Heat-bath dynamics of the paths of a 3-state Markov chain

A doubly infinite sequence of the letters a, b, c is a stationary Markov chain, whose transition matrix is [[1,2,1], [3,0,1], [1,2,1]]/4. At rate 1 each site is redrawn given all the others. Bound the generator's gap Δ in equilibrium.

All bounds are rounded outwards (lower ones down, upper ones up). The percentage width comes from the printed bounds, as does the percentage after “at least”, which is rounded down.

Minus the generator is H = Σhᵢ, with projectors hᵢ = 1 − (conditional average over site i). In each context, with a dot for that site, the odds of a:b:c are
1:6:1 in a·a c·a
1:0:1 in a·b c·b
1:2:1 in a·c c·c
3:0:1 in b·a b·b b·c
The moves connect all fillings of 2 or more sites, so only constants are invariant.

Path coupling gives Δ ≥ κ if a one-site difference between two copies always heals faster, by κ, than it spreads. The same update rule extends to forbidden configurations, so the copies may pass through those. The difference heals at rate 1, and spreads at the total variation by which it shifts a neighbour's law. When the site beyond is a, b, c, that is:
difference | left | right | worst total
a/b | 3/4, 0, 3/4 | 3/4, 1/4, 1/2 | 3/2
a/c | 1/4, 0, 1/4 | 0, 0, 0 | 1/4
b/c | 1/2, 0, 1/2 | 3/4, 1/4, 1/2 | 5/4
So κ = 1 − 3/2 = −1/2, which fails.

On 2 free sites (in parentheses) between fixed ones, the slowest blocks of H are
a(aa,ab,ac,ba,bc,ca,cb,cc)a (and 1 more with this spectrum): [[14,−6,−1,−6,0,−1,0,0], [−1,6,−1,0,0,0,−4,0], [−1,−6,13,0,−4,0,0,−2], [−1,0,0,4,−2,−1,0,0], [0,0,−2,−6,10,0,0,−2], [−1,0,0,−6,0,14,−6,−1], [0,−4,0,0,0,−1,6,−1], [0,0,−2,0,−4,−1,−6,13]]/8, characteristic polynomial x(x − 1)²(x − 2)³(32x² − 64x + 15), eigenvalues 0, (8 − √34)/8, 1 (×2), (8 + √34)/8, 2 (×3)
a(aa,ab,ac,ba,bc,ca,cb,cc)c (and 1 more with this spectrum): [[13,−4,−2,−6,0,−1,0,0], [−2,8,−2,0,0,0,−4,0], [−2,−4,12,0,−4,0,0,−2], [−1,0,0,4,−2,−1,0,0], [0,0,−2,−6,10,0,0,−2], [−1,0,0,−6,0,13,−4,−2], [0,−4,0,0,0,−2,8,−2], [0,0,−2,0,−4,−2,−4,12]]/8, characteristic polynomial x(x − 1)²(x − 2)³(8x² − 16x + 5), eigenvalues 0, (4 − √6)/4, 1 (×2), (4 + √6)/4, 2 (×3)

A short certificate, checked exactly, is M = 0.25{h₁,h₂} + 0.5{h₂,h₃} + 0.25{h₃,h₄} + 0.6{h₁,h₃} + 0.4{h₂,h₄} + {h₁,h₄} + ΣᵢΣ_P aᵢ(P) Pᵢ ≥ 0, where h = ΣP, with one projector P for each context:
context | a₁, a₂, a₃, a₄ | 1 − Σa
a·a | 0.12, 0.4, 0.34, 0.06 | 0.08
a·b, c·b | 0, 0.2, 0.6, 0.12 | 0.08
a·c | 0.1, 0.4, 0.4, 0.02 | 0.08
b·a, b·b | 0, 0.2, 0.4, 0.32 | 0.08
b·c | 0.05, 0.2, 0.4, 0.27 | 0.08
c·a | 0.12, 0.34, 0.3, 0.16 | 0.08
c·c | 0.1, 0.3, 0.35, 0.17 | 0.08
The anticommutators have total weight 1 at each distance up to 3, as in H², and farther terms commute and have products ≥ 0. So the translates of M add up to at most H² − 0.08H, and Δ ≥ 0.08.

The transfer matrix on a, b, c is [[1,2,1], [3,0,1], [1,2,1]]/4. From (2x + 1)x(x − 1) = 0 its top eigenvalue is 1, with left vector (5, 4, 3) and right (1, 1, 1). So P(aa) = 5/48, P(ab) = 5/24, P(ac) = 5/48, P(ba) = 1/4, P(bc) = 1/12, P(ca) = 1/16, P(cb) = 1/8, P(cc) = 1/16.

Upper bounds. A test function Σₓe^(ikx)uₓ gives Δ ≤ f/S, its Dirichlet form over its variance, per site. Below, [w] is 1 where the string w occurs and 0 elsewhere. For u = [b] at k = π, f sums probability × rate × |change|² over one direction of each move that contributes: (b→a)a 1/4 × 1/8 × 1; (b→a)c 1/12 × 1/4 × 1; a(c→b)a 5/192 × 3/4 × 1; a(c→b)c 5/192 × 1/2 × 1; c(c→b)a 1/64 × 3/4 × 1; c(c→b)c 1/64 × 1/2 × 1. S is the Fourier sum of the covariances at all distances. The best few distinct bounds from each length of string, with k the best multiple of π/2 or π/3 for each u:
u | mean | covariance at distance 0, 1, … | k | S | f | Δ ≤
[a] | 5/12 | 35/144, −5/72, 5/144 | π | 25/48 | 11/64 | 33/100
[b] | 1/3 | 2/9, −1/9, 1/18 | π | 2/3 | 5/48 | 5/32
[a] − [b] | 1/12 | 107/144, −13/36, 13/72 | π | 35/16 | 73/192 | 73/420
[b] − [c] | 1/12 | 83/144, −11/72, 11/144 | π | 19/16 | 73/192 | 73/228
[ab] | 5/24 | 95/576, −25/576, 5/144 | π | 25/64 | 53/384 | 53/150
[ba] | 1/4 | 3/16, −1/16, 1/32 | π | 7/16 | 1/8 | 2/7
[aba] | 5/32 | 135/1024, −25/1024, 35/1024 | π | 295/1024 | 83/512 | 166/295
[bab] | 1/8 | 7/64, −1/64, 1/32 | π | 17/64 | 1/8 | 8/17
Optimizing u on 2, 3, 4, 5, 6 sites (5, 14, 38, 104, 284 parameters, 0.4 s) gives Δ ≤ 0.147, 0.12937, 0.12914, 0.12912, 0.12912 at k = π.

Lower bounds. Let εₘ be the least nonzero level of m consecutive terms with the worst fixed boundary. Terms more than 1 apart commute, so their products are ≥ 0, and ‖h‖ ≤ 1. Squaring the block and adding its translates, as Knabe did, then gives Δ ≥ (mεₘ − 1)/(m − 1), which no length below makes positive. Gosset and Mozgunov's weights j(m + 1 − j) on the terms give (35/32)(ε₅ − 1/7) at m = 5. More flexibly, a semidefinite program makes Σᵢⱼhᵢhⱼ/(m − |i − j|) − γΣhᵢ/m + Y⊗1 − 1⊗Y ≥ 0 on the block, where Y acts on the excited states of m − 1 terms, within each class of strings that they connect. Over all translates Y cancels and only distant products are missing, so H² ≥ γH and Δ ≥ γ.
m | largest matrix | εₘ ≥ | that boundary | Gosset–Mozgunov | unknowns in Y | γ | seconds
2 | 8 | 0.2711 | a…a | none | 17 | fails (≈ −0.32) | 0.03
3 | 22 | 0.2254 | a…a | none | 178 | 0.0709 | 0.1
4 | 60 | 0.1976 | a…a | none | 1470 | 0.12878 | 2
5 | 164 | 0.1806 | a…a | 0.0412 | – | not run | 0.06

What mattered at m = 4. Each version of that inequality is limited by a worst block state (uncertified), whose products at distance 0, 1, … add up to about the best γ, in units of its energy. With Y = 0 it has 16, 29, 35, 20% of its energy on successive terms (averaged over degenerate states), whereas Y forces equal shares.
version | % of its energy in the leading contexts | products by distance | γ
Y = 0 | a·a: 35, c·a: 31, a·c: 16, c·c: 14, the rest: 4 | 1.000, −1.117, 0.081, 0.0004 | none
no products beyond distance 1 | a·a: 30, c·a: 29, a·c: 19, c·c: 19, the rest: 3 | 1.000, −1.090 | none
full | a·a: 32, c·a: 27, a·c: 20, c·c: 17, the rest: 4 | 1.000, −0.952, 0.080, 0.001 | 0.12878

So 0.12878 ≤ Δ ≤ 0.12912, a width of 0.26% of the upper bound. The level ε₅ exceeds Δ by at least 39%.